Where Temple's bound loses for ¹A₁′, ³E′ and ¹E′ in Be₃¹⁰⁺ (equilateral triangle, R = 1.25 bohr)

Two electrons move in the continuum around fixed nuclei: Be(1), Be(2) and Be(3) form an equilateral triangle of side R, where R = 1.25. In atomic units Ĥ = h₁ + h₂ + 1/r₁₂, with h = −∇²/2 − 4/r_Be(1) − 4/r_Be(2) − 4/r_Be(3). Energies omit the nuclear repulsion, 3·16/1.25 = 38.4. The point group is D3h, with Be(1) at (0.72, 0, 0), Be(2) at (−0.36, 0.63, 0) and Be(3) at (−0.36, −0.63, 0). In each of the sectors ¹A₁′ (totally symmetric), ³E′ (transforming like x) and ¹E′, the levels are E₀ ≤ E₁ ≤ …, with each multiplet counted once. How is a trial function's residual spread over kinetic energy, and what does weighting it gain?

Bounds are rounded outwards (lower ones and ρ down, upper ones up), and gaps and percentages come from the printed numbers. Gaps, w and w·m are rounded up, and shares of ‖r‖² down.

Certified lower bounds on the levels of h include −15.279 (1a₁′), −14.068 (1e′), −8.184 (2a₁′) and −7.710 (2e′). Their sums bound the levels of Ĥ, as the repulsion is positive. Bazley's projection, 1/r₁₂ ≥ (Q r₁₂ Q)⁻¹ with Q spanned by the pairs of 40 orbitals, restores part of it:

sector | some low configurations without repulsion | Bazley's E₀ ≥ | Bazley's E₁ ≥
¹A₁′ | (1a₁′)² −30.558, (1e′)² −28.136, 1a₁′ 2a₁′ −23.463 | −29.360 | −26.272
³E′ | 1a₁′ 1e′ −29.347, 1a₁′ 2e′ −22.989, 1e′ 2a₁′ −22.252 | −28.487 | −22.096
¹E′ | 1a₁′ 1e′ −29.347, (1e′)² −28.136, 1a₁′ 2e′ −22.989 | −27.976 | −26.517

For a normalized ψ of K symmetrized correlated Gaussians, λ = ⟨Ĥ⟩ is an upper bound and r = (Ĥ − λ)ψ is the residual. If λ < ρ ≤ E₁, then (Ĥ − E₀)(Ĥ − ρ) ≥ 0, which gives Temple's E₀ ≥ λ − ‖r‖²/(ρ − λ). Even with half its kinetic energy, h is certified to stay above −27. So with T the electrons' kinetic energy and any s > 0, Ĥ + c ≥ (T + s)/2 for c = 54 + s/2. Dividing the product by Ĥ + c discounts the residual's short wavelengths, and gives the weighted bound E₀ ≥ λ − μ(ρ + c)/(ρ − λ) for a certified μ ≥ 2⟨r|(T + s)⁻¹|r⟩. Both norms are rounded up far enough to cover the rounding of λ.

Both norms come from m(t) = ⟨r|exp(−tT)|r⟩, in which kinetic energies above about 1/t are damped: ‖r‖² = m(0), and μ must be at least 2∫exp(−st)m(t)dt over t > 0. That integrand is convex, so trapezoids overestimate it, and any μ ≥ Σ w·m will do. The weight w is exp(−st) times the lengths of the intervals beside t, with 2/s for the unbounded one. Each sector's first table has m for several bases, and that sum for the largest, all rounded up. Its second compares some smaller bases' gaps with their error, estimated by the height δ of their λ above the best one.

¹A₁′ has ρ = −26.272, s = 10 and c = 59:

t | m, K = 8 | m, K = 32 | m, K = 128 | w | w·m
0 | 53.9 | 8.12 | 1.28 | 1.00×10⁻⁶ | 1.28×10⁻⁶
1×10⁻⁶ | not computed | not computed | 0.0512 | 5.00×10⁻⁶ | 2.56×10⁻⁷
5×10⁻⁶ | not computed | not computed | 0.0157 | 1.90×10⁻⁵ | 2.99×10⁻⁷
2×10⁻⁵ | not computed | 0.769 | 0.00568 | 9.50×10⁻⁵ | 5.40×10⁻⁷
0.0001 | 21.4 | 0.265 | 0.00159 | 0.000480 | 7.64×10⁻⁷
0.0005 | 6.63 | 0.0783 | 0.000529 | 0.00190 | 1.01×10⁻⁶
0.002 | 1.74 | 0.0246 | 0.000219 | 0.00932 | 2.05×10⁻⁶
0.01 | 0.364 | 0.00599 | 5.56×10⁻⁵ | 0.0435 | 2.42×10⁻⁶
0.05 | 0.0653 | 0.000886 | 6.82×10⁻⁶ | 0.116 | 7.92×10⁻⁷
0.2 | 0.00744 | 9.46×10⁻⁵ | 6.67×10⁻⁷ | 0.0474 | 3.17×10⁻⁸

The sum is at most 9.45×10⁻⁶. With μ = 9.45×10⁻⁶ and λ = −29.316536 the gap is 9.45×10⁻⁶·32.728/3.044536 ≤ 0.000102, against Temple's 1.28/3.044536 ≤ 0.421. So E₀ ∈ [−29.316638, −29.316536].

K | λ | δ | ‖r‖² | μ | Temple gap/δ | weighted gap/δ
1 | −27.754 | 1.56 | 110 | 2.36 | 48 | 33
2 | −28.887 | 0.430 | 115 | 0.755 | 102 | 22
4 | −29.181 | 0.136 | 78.5 | 0.282 | 198 | 23
8 | −29.287 | 0.0295 | 53.9 | 0.0684 | 606 | 25

³E′ has ρ = −22.096, s = 10 and c = 59:

t | m, K = 8 | m, K = 32 | m, K = 128 | w | w·m
0 | 59.5 | 11.8 | 1.97 | 1.00×10⁻⁶ | 1.97×10⁻⁶
1×10⁻⁶ | not computed | not computed | 0.179 | 5.00×10⁻⁶ | 8.95×10⁻⁷
5×10⁻⁶ | not computed | not computed | 0.0586 | 1.90×10⁻⁵ | 1.12×10⁻⁶
2×10⁻⁵ | not computed | 1.64 | 0.0184 | 9.50×10⁻⁵ | 1.75×10⁻⁶
0.0001 | 22.0 | 0.499 | 0.00484 | 0.000480 | 2.33×10⁻⁶
0.0005 | 6.64 | 0.153 | 0.00143 | 0.00190 | 2.72×10⁻⁶
0.002 | 1.91 | 0.0472 | 0.000439 | 0.00932 | 4.10×10⁻⁶
0.01 | 0.419 | 0.0117 | 9.59×10⁻⁵ | 0.0435 | 4.18×10⁻⁶
0.05 | 0.101 | 0.00180 | 1.09×10⁻⁵ | 0.116 | 1.27×10⁻⁶
0.2 | 0.0132 | 0.000196 | 7.64×10⁻⁷ | 0.0474 | 3.63×10⁻⁸

The sum is at most 2.04×10⁻⁵. With μ = 2.04×10⁻⁵ and λ = −28.468161 the gap is 2.04×10⁻⁵·36.904/6.372161 ≤ 0.000119, against Temple's 1.97/6.372161 ≤ 0.310. So E₀ ∈ [−28.468280, −28.468161].

K | λ | δ | ‖r‖² | μ | Temple gap/δ | weighted gap/δ
1 | −26.589 | 1.88 | 131 | 2.69 | 16 | 12
2 | −27.747 | 0.721 | 136 | 1.29 | 33 | 12
4 | −28.291 | 0.177 | 99.7 | 0.374 | 91 | 13
8 | −28.431 | 0.0372 | 59.5 | 0.0776 | 252 | 12
16 | −28.4616 | 0.00656 | 26.5 | 0.0137 | 635 | 12

¹E′ has ρ = −26.517, s = 10 and c = 59:

t | m, K = 8 | m, K = 32 | m, K = 128 | w | w·m
0 | 67.7 | 14.3 | 2.12 | 1.00×10⁻⁶ | 2.12×10⁻⁶
1×10⁻⁶ | not computed | not computed | 0.159 | 5.00×10⁻⁶ | 7.95×10⁻⁷
5×10⁻⁶ | not computed | not computed | 0.0564 | 1.90×10⁻⁵ | 1.08×10⁻⁶
2×10⁻⁵ | not computed | 1.80 | 0.0226 | 9.50×10⁻⁵ | 2.15×10⁻⁶
0.0001 | 27.8 | 0.548 | 0.00642 | 0.000480 | 3.09×10⁻⁶
0.0005 | 8.65 | 0.214 | 0.00196 | 0.00190 | 3.73×10⁻⁶
0.002 | 2.43 | 0.0711 | 0.000735 | 0.00932 | 6.86×10⁻⁶
0.01 | 0.588 | 0.0152 | 0.000190 | 0.0435 | 8.27×10⁻⁶
0.05 | 0.113 | 0.00222 | 2.72×10⁻⁵ | 0.116 | 3.16×10⁻⁶
0.2 | 0.0126 | 0.000246 | 2.99×10⁻⁶ | 0.0474 | 1.42×10⁻⁷

The sum is at most 3.14×10⁻⁵. With μ = 3.14×10⁻⁵ and λ = −27.925787 the gap is 3.14×10⁻⁵·32.483/1.408787 ≤ 0.000725, against Temple's 2.12/1.408787 ≤ 1.51. So E₀ ∈ [−27.926512, −27.925787].

K | λ | δ | ‖r‖² | μ | Temple gap/δ | weighted gap/δ
2 | −27.433 | 0.493 | 142 | 0.789 | 314 | 57
4 | −27.707 | 0.219 | 96.0 | 0.249 | 368 | 31
8 | −27.878 | 0.0478 | 67.7 | 0.0987 | 1041 | 49
16 | −27.915 | 0.0108 | 40.6 | 0.0221 | 2689 | 48

At most 2.72 m(t) of ‖r‖² can lie at kinetic energies T < 1/t, so the rest lies higher. That share is shown for the largest basis, using a lower bound on its ‖r‖². The table also gives the factors by which the error and the two norms fall as K grows, and the enclosure's width relative to the ionization energy (the ion's ground energy, from a separate trial function, less this level's upper bound: −15.273 + 29.316 = 14.043 for ¹A₁′, −15.273 + 28.468 = 13.195 for ³E′, −15.273 + 27.925 = 12.652 for ¹E′).

sector | share of ‖r‖² | K | δ falls by | μ by | ‖r‖² by | width | seconds for the largest basis
¹A₁′ | 1 − 2.72·0.0512/1.27 ≥ 89% at T > 1000000 | 2 → 8 | 15 | 11 | 2.1 | 0.00073% | 41
³E′ | 1 − 2.72·0.179/1.96 ≥ 75% at T > 1000000 | 4 → 16 | 27 | 27 | 3.8 | 0.00090% | 42
¹E′ | 1 − 2.72·0.159/2.11 ≥ 79% at T > 1000000 | 4 → 16 | 20 | 11 | 2.4 | 0.0057% | 43